Closed walks for free fermions on an infinite triangular tube

Each site has one fermion mode, and the number of particles is free. H is the sum of h over all shifts of the site numbers by multiples of 3. Enclose the ground-state energy per cell, e₀, for
  (a) h = (−c₁†c₂ − c₁†c₃ + c₁†c₄ − c₂†c₃ + c₂†c₅ + c₃†c₆ + h.c.) − c₁†c₁ − c₂†c₂ − c₃†c₃
  (b) h = (−c₁†c₂ − c₁†c₃ − c₁†c₄ − c₂†c₃ − c₂†c₅ − c₃†c₆ + h.c.)
  (c) h = (c₁†c₂ + c₁†c₃ − c₁†c₄ + c₂†c₃ − c₂†c₅ − c₃†c₆ + h.c.) + c₁†c₁ + c₂†c₂ + c₃†c₃
  (d) h = (−c₁†c₂ − c₁†c₃ − c₁†c₄ − c₂†c₃ − c₂†c₅ − c₃†c₆ + h.c.) + c₁†c₁ + c₂†c₂ + c₃†c₃

Bounds, including intermediate ones, are rounded outwards (lower ones down, upper ones up). Percentages come from the rounded numbers as printed.

(a) Let T be the one-particle matrix, with traces per cell. Filling its negative levels gives e₀ = (tr T − S)/2, with S = tr |T|. S is bounded through the traces of powers of T, which are sums over closed walks. Here tr T = −3. Applied to each site's unit vector, T, T² and T³ give the nonzero amplitudes (with × marking repeats)
  site 1 (and 2, 3, in another order): {−1 ×3, 1 ×2}, {−2 ×6, 1 ×2, 3 ×2, 5}, {−15 ×3, −3 ×6, 1 ×2, 9 ×4, 12 ×2}
Their squared norms add up to tr T² = 3·5 = 15, tr T⁴ = 3·69 = 207 and tr T⁶ = 3·1343 = 4029. By Hölder's inequality, √((tr T²)³/tr T⁴) ≤ S ≤ √(n tr T²) for n sites. That is √(15³/207) ≤ S ≤ √(3·15), or 4.0378 ≤ S ≤ 6.7083.

By the rows' sums of absolute values, every level has a size x between 0 and 5. Sum over the levels a polynomial that is nonnegative there, and whose only odd power is x:
  (2x − 3)²(5 − x)(x + 8) = −4x⁴ + 187x² − 507x + 360, so S ≤ (−4·207 + 187·15 + 360·3)/507 = 1019/169 ≤ 6.0296
  (x² − 6x + 7)²(x² + 12x + 43) = x⁶ − 51x⁴ + 1191x² − 3024x + 2107, so S ≤ (4029 − 51·207 + 1191·15 + 2107·3)/3024 = 327/56 ≤ 5.8393
  x(2x − 5)²(5 − x)(8x² + 80x + 225) = −32x⁶ + 1300x⁴ − 18125x² + 28125x, so S ≥ (32·4029 − 1300·207 + 18125·15)/28125 ≥ 4.6827
Finally, e₀ = (−3 − S)/2.

Hence −4.4197 ≤ e₀ ≤ −3.8413, a gap of 25% of the upper bound's depth below the spectrum's mean (at −3/2). A grid of wavevectors gives −4.273 (uncertified).

(b) Here tr T = 0. Applied to each site's unit vector, T, T² and T³ give the nonzero amplitudes
  site 1 (and 2, 3): {−1 ×4}, {1 ×4, 2 ×4, 4}, {−9 ×4, −3 ×8, −2, −1 ×2}
So tr T² = 3·4 = 12, tr T⁴ = 3·36 = 108 and tr T⁶ = 3·402 = 1206. By Hölder's inequality, √(12³/108) ≤ S ≤ √(3·12), or 4 ≤ S ≤ 6.

Now x ≤ 4:
  (2x − 3)²(4 − x)(x + 7) = −4x⁴ + 139x² − 363x + 252, so S ≤ (−4·108 + 139·12 + 252·3)/363 = 664/121 ≤ 5.4877
  (2x² − 9x + 8)²(4x² + 36x + 97) = 16x⁶ − 456x⁴ + 6033x² − 11664x + 6208, so S ≤ (16·1206 − 456·108 + 6033·12 + 6208·3)/11664 = 5089/972 ≤ 5.2356
  x(2x − 5)²(4 − x)(36x² + 324x + 845) = −144x⁶ + 4504x⁴ − 56325x² + 84500x, so S ≥ (144·1206 − 4504·108 + 56325·12)/84500 ≥ 4.2974
Finally, e₀ = −S/2.

Hence −2.6178 ≤ e₀ ≤ −2.1487, a gap of 22% of the upper bound's depth below the spectrum's mean (at 0). A grid of wavevectors gives −2.436.

(c) Here tr T = 3. Applied to each site's unit vector, T, T² and T³ give the nonzero amplitudes
  site 1 (and 2, 3): {−1 ×2, 1 ×3}, {−2 ×6, 1 ×2, 3 ×2, 5}, {−12 ×2, −9 ×4, −1 ×2, 3 ×6, 15 ×3}
So tr T² = 3·5 = 15, tr T⁴ = 3·69 = 207 and tr T⁶ = 3·1343 = 4029. By Hölder's inequality, √(15³/207) ≤ S ≤ √(3·15), or 4.0378 ≤ S ≤ 6.7083.

Now x ≤ 5:
  (2x − 3)²(5 − x)(x + 8) = −4x⁴ + 187x² − 507x + 360, so S ≤ (−4·207 + 187·15 + 360·3)/507 = 1019/169 ≤ 6.0296
  (x² − 6x + 7)²(x² + 12x + 43) = x⁶ − 51x⁴ + 1191x² − 3024x + 2107, so S ≤ (4029 − 51·207 + 1191·15 + 2107·3)/3024 = 327/56 ≤ 5.8393
  x(2x − 5)²(5 − x)(8x² + 80x + 225) = −32x⁶ + 1300x⁴ − 18125x² + 28125x, so S ≥ (32·4029 − 1300·207 + 18125·15)/28125 ≥ 4.6827
Finally, e₀ = (3 − S)/2.

Hence −1.4197 ≤ e₀ ≤ −0.8413, a gap of 25% of the upper bound's depth below the spectrum's mean (at 3/2). A grid of wavevectors gives −1.273.

(d) Here tr T = 3. Applied to each site's unit vector, T, T² and T³ give the nonzero amplitudes
  site 1 (and 2, 3): {−1 ×4, 1}, {−2 ×2, −1 ×2, 1 ×2, 2 ×4, 5}, {−12 ×2, −9 ×2, −3 ×4, −1 ×2, 3 ×6, 11}
So tr T² = 3·5 = 15, tr T⁴ = 3·53 = 159 and tr T⁶ = 3·663 = 1989. By Hölder's inequality, √(15³/159) ≤ S ≤ √(3·15), or 4.6072 ≤ S ≤ 6.7083.

Now x ≤ 5:
  (x − 2)²(5 − x)(x + 9) = −x⁴ + 57x² − 196x + 180, so S ≤ (−159 + 57·15 + 180·3)/196 = 309/49 ≤ 6.3062
  (x² − 5x + 5)²(x² + 10x + 30) = x⁶ − 35x⁴ + 575x² − 1250x + 750, so S ≤ (1989 − 35·159 + 575·15 + 750·3)/1250 = 5.8392
  x(x − 3)²(5 − x)(11x² + 121x + 384) = −11x⁶ + 518x⁴ − 9531x² + 17280x, so S ≥ (11·1989 − 518·159 + 9531·15)/17280 ≥ 4.7732
Finally, e₀ = (3 − S)/2.

Hence −1.4196 ≤ e₀ ≤ −0.8866, a gap of 22% of the upper bound's depth below the spectrum's mean (at 3/2). A grid of wavevectors gives −1.218.